Moment hierarchy for the spin-5/2 Heisenberg model on the Union Jack lattice, J = (−0.5, 1)

Spins 5/2 sit on the infinite Union Jack lattice (the dual of the tiling 4.8²). Its 2D cell has two sites (A, B), and A(1,0) is A shifted by (1,0) cells. Each cell's six bonds form two symmetry classes:
class 1, J₁ = −0.5: A–A(1,0), A–A(0,1) (making a connected net)
class 2, J₂ = 1: A–B, A–B(1,0), A–B(0,−1), A–B(1,−1) (making a connected net)
H = Σ J Sᵢ·Sⱼ counts each bond once, with ħ = 1. Bound the ground-state energy per site, e.

Bounds and proved ranges are rounded outwards (lower ends down, upper ends up), and a tiny safety margin can shift even round values. Gaps and percentages come from the printed numbers.

Let c₁, c₂ be the means of ⟨S·S⟩ over each class. Then e = −0.5 c₁ + 2c₂. Squares give a first bound. Their four-spin terms cancel by S×S = iS, and an unbonded pair is given its extreme S·S.
Let S be B's spin, and L₂ the sum over A, A(−1,0), A(0,1), A(−1,1). For U = −11S − 2.5 L₂ + iS×L₂ and V = 27.4 + S·L₂,
  0 ≤ U†·U + V² = 1809.51 + 125.8 S·L₂ + 15L₂².
On average S·L₂ = 4c₂ and L₂² ≤ 60 + 8c₁, so 120c₁ + 503.2 c₂ ≥ −2709.51.
Multiplying by 0.003975 gives e ≥ −10.77031 + R, with the remainder R = −0.977 c₁ − 0.00022 c₂. Since c₁ ≤ 25/4 and c₂ ≤ 25/4, R ≥ −6.10763. So e ≥ −16.8780.

Any state bounds e from above. These repeat a unit along the given cell vectors, perhaps with commuting or disjoint gates on top, so that interval arithmetic can evaluate them on the infinite lattice.
optimized unit | repeated by | e ≤
two unentangled spins | (1,0) (0,1) | −15.625 + 10⁻⁶
two spins with 6 commuting gates exp(−iθSᶻSᶻ), one a bond, in local axes | (1,0) (0,1) | −16.1936
one 6-site cluster | (1,1) (1,−2) | −15.9660
two 6-site clusters joined by six 2-site gates | (2,0) (0,3) | −16.1379

The matrix ⟨P†Q⟩ over any list of operators is positive semidefinite in every state. A ground state averaged over symmetries keeps its energy, so entries can be equated under translations and 8 point operations, and many vanish or coincide by spin symmetries and time reversal. Optimizing over the remaining entries, or moments, is a semidefinite program, whose dual certificate is verified in interval arithmetic. Lists are centred on A and B, with 1 included, and reach is the sum of an operator's sites' distances from the centre, in bonds. For example, with A, A(1,0), B as sites 0 to 2, the matrix's real part, summed over components, includes
P \ Q | S₀ | S₁ | S₂ | iS₀×S₁ | iS₀×S₂
S₀ | 35/4 | c₁ | c₂ | −c₁ | −c₂
S₁ | c₁ | 35/4 | ⟨S₁·S₂⟩ | c₁ | 0
S₂ | c₂ | ⟨S₁·S₂⟩ | 35/4 | 0 | c₂
iS₀×S₁ | −c₁ | c₁ | 0 | 1225/16 − c₁ − ⟨(S₀·S₁)²⟩ | (35/4)⟨S₁·S₂⟩ − Re⟨(S₀·S₁)(S₀·S₂)⟩
iS₀×S₂ | −c₂ | 0 | c₂ | (35/4)⟨S₁·S₂⟩ − Re⟨(S₀·S₁)(S₀·S₂)⟩ | 1225/16 − c₂ − ⟨(S₀·S₂)²⟩

rung | operators added (how many at each centre) | moments | e ≥ | relative gap to −16.1936 | uncertified c₁, c₂ | seconds
1 | Sᵢ to reach 1 (9+5) | 7 | −21.8751 | 35% | 8.75, −8.75 | <0.1
2 | Sᵢ to reach 3 (49+45) | 41 | −21.8751 | 35% | 8.75, −8.75 | <0.1
3 | Sᵢ·Sⱼ on bonds to reach 3 (40+28) | 101 | −21.8751 | 35% | 8.75, −8.75 | <0.1
4 | Sᵢ×Sⱼ on bonds to reach 5 (96+84) | 386 | −16.4467 | 1.6% | 6.11, −6.70 | 0.6
5 | rank-2 SᵢSⱼ on bonds to reach 3 (40+28) | 386 | −16.4467 | 1.6% | 6.11, −6.70 | 0.6
6 | products of spins two steps apart to reach 2 (108+54) | 1041 | −16.3878 | 1.2% | 6.09, −6.67 | 2
7 | three-spin products to reach 2 (112+24) | 1327 | −16.3756 | 1.1% | 6.09, −6.67 | 4
8 | Sᵢ to reach 7 (225+221); Sᵢ·Sⱼ on bonds to reach 11 (408+396); Sᵢ×Sⱼ on bonds to reach 6 (120+112); rank-2 SᵢSⱼ on bonds to reach 8 (208+200); products of spins two steps apart to reach 3 (228+150) | 6398 | −16.3469 | 0.95% | 6.08, −6.65 | 180
Rank 2 is the symmetric traceless part of the tensor product, and pairs two steps apart get all three products. Three-spin products live on connected triples, as Sᵢ(Sⱼ·Sₖ) and Sᵢ·(Sⱼ×Sₖ). The levels of a bond require −c₁ ≥ −6.25, but rungs 1, 2 and 3 have −8.75, −8.75 and −8.75. Rung 4 has −6.11.

Starting from rung 7's −16.3756, each group of operators is either dropped or extended by one shell, and the extensions' gains were used to choose rung 8:
operators | e ≥ if dropped | next reach (how many) | moments | e ≥ if extended
Sᵢ | −16.4376 | 4 (81+77) | 1680 | −16.3651
Sᵢ·Sⱼ on bonds | −16.3820 | 4 (56+48) | 1402 | −16.3756
Sᵢ×Sⱼ on bonds | −16.4475 | 6 (120+112) | 1536 | −16.3746
rank-2 SᵢSⱼ on bonds | −16.3756 | 4 (56+48) | 1402 | −16.3756
products of spins two steps apart | −16.3854 | 3 (228+150) | 1883 | −16.3735
three-spin products | −16.3878 | 3 (240+120) | 2576 | −16.3714
Dropping Sᵢ×Sⱼ on bonds costs most, 0.0719 or 40% of that rung's gap. Of the extensions that were run, that of Sᵢ gains most, 0.0105 or 5.8% of that rung's gap.

Rung 8 raises the −16.8780 worked out above to −16.3469, with a separate certificate that isn't printed. So −16.3469 ≤ e ≤ −16.1936, which is 0.5686 to 0.7219 below the unentangled state's −15.625. Quantum Monte Carlo on 968 sites at temperature 1/20 gives an uncertified −16.3246 ± 0.0033, 15% of the way from the lower bound to the upper. Minimizing and maximizing a mean under rung 7 and e ≤ −16.1936 bounds it too.
symmetry-averaged mean | rung 8, uncertified | best trial state | proved range
c₁ | 6.080 | 6.122 | 5.804 to 6.225
c₂ | −6.653 | −6.566 | −6.675 to −6.540
S·S on A–A(1,1) (2 steps) | 5.978 | not run | 5.542 to 6.211
S·S on A–B(−1,0) (2 steps) | −5.962 | not run | −6.314 to −5.447
S·S on A–B(−1,1) (3 steps) | −5.866 | not run | −6.412 to −5.076
S·S on A–A(2,1) (3 steps) | 5.832 | not run | 5.102 to 6.196
S·S on A–A(2,2) (4 steps) | 5.792 | not run | not run

At other values of the spin S, rung 7 and a state with commuting gates, its repeating unit and angles chosen afresh for each row, give these bounds, beside the rung's uncertified means, all divided by S²:
S | e/S² ≥ | e/S² ≤ | relative gap | c₁ | c₂ | S·S on A–A(1,1)
1/2 | −3.1834 | −2.9962 | 6.2% | 0.86 | −1.38 | 0.80
1 | −2.8179 | −2.7351 | 3.0% | 0.93 | −1.18 | 0.90
3/2 | −2.7055 | −2.6539 | 1.9% | 0.96 | −1.11 | 0.93
2 | −2.6516 | −2.6143 | 1.4% | 0.97 | −1.08 | 0.95
3 | −2.5995 | −2.5755 | 0.93% | 0.98 | −1.06 | 0.97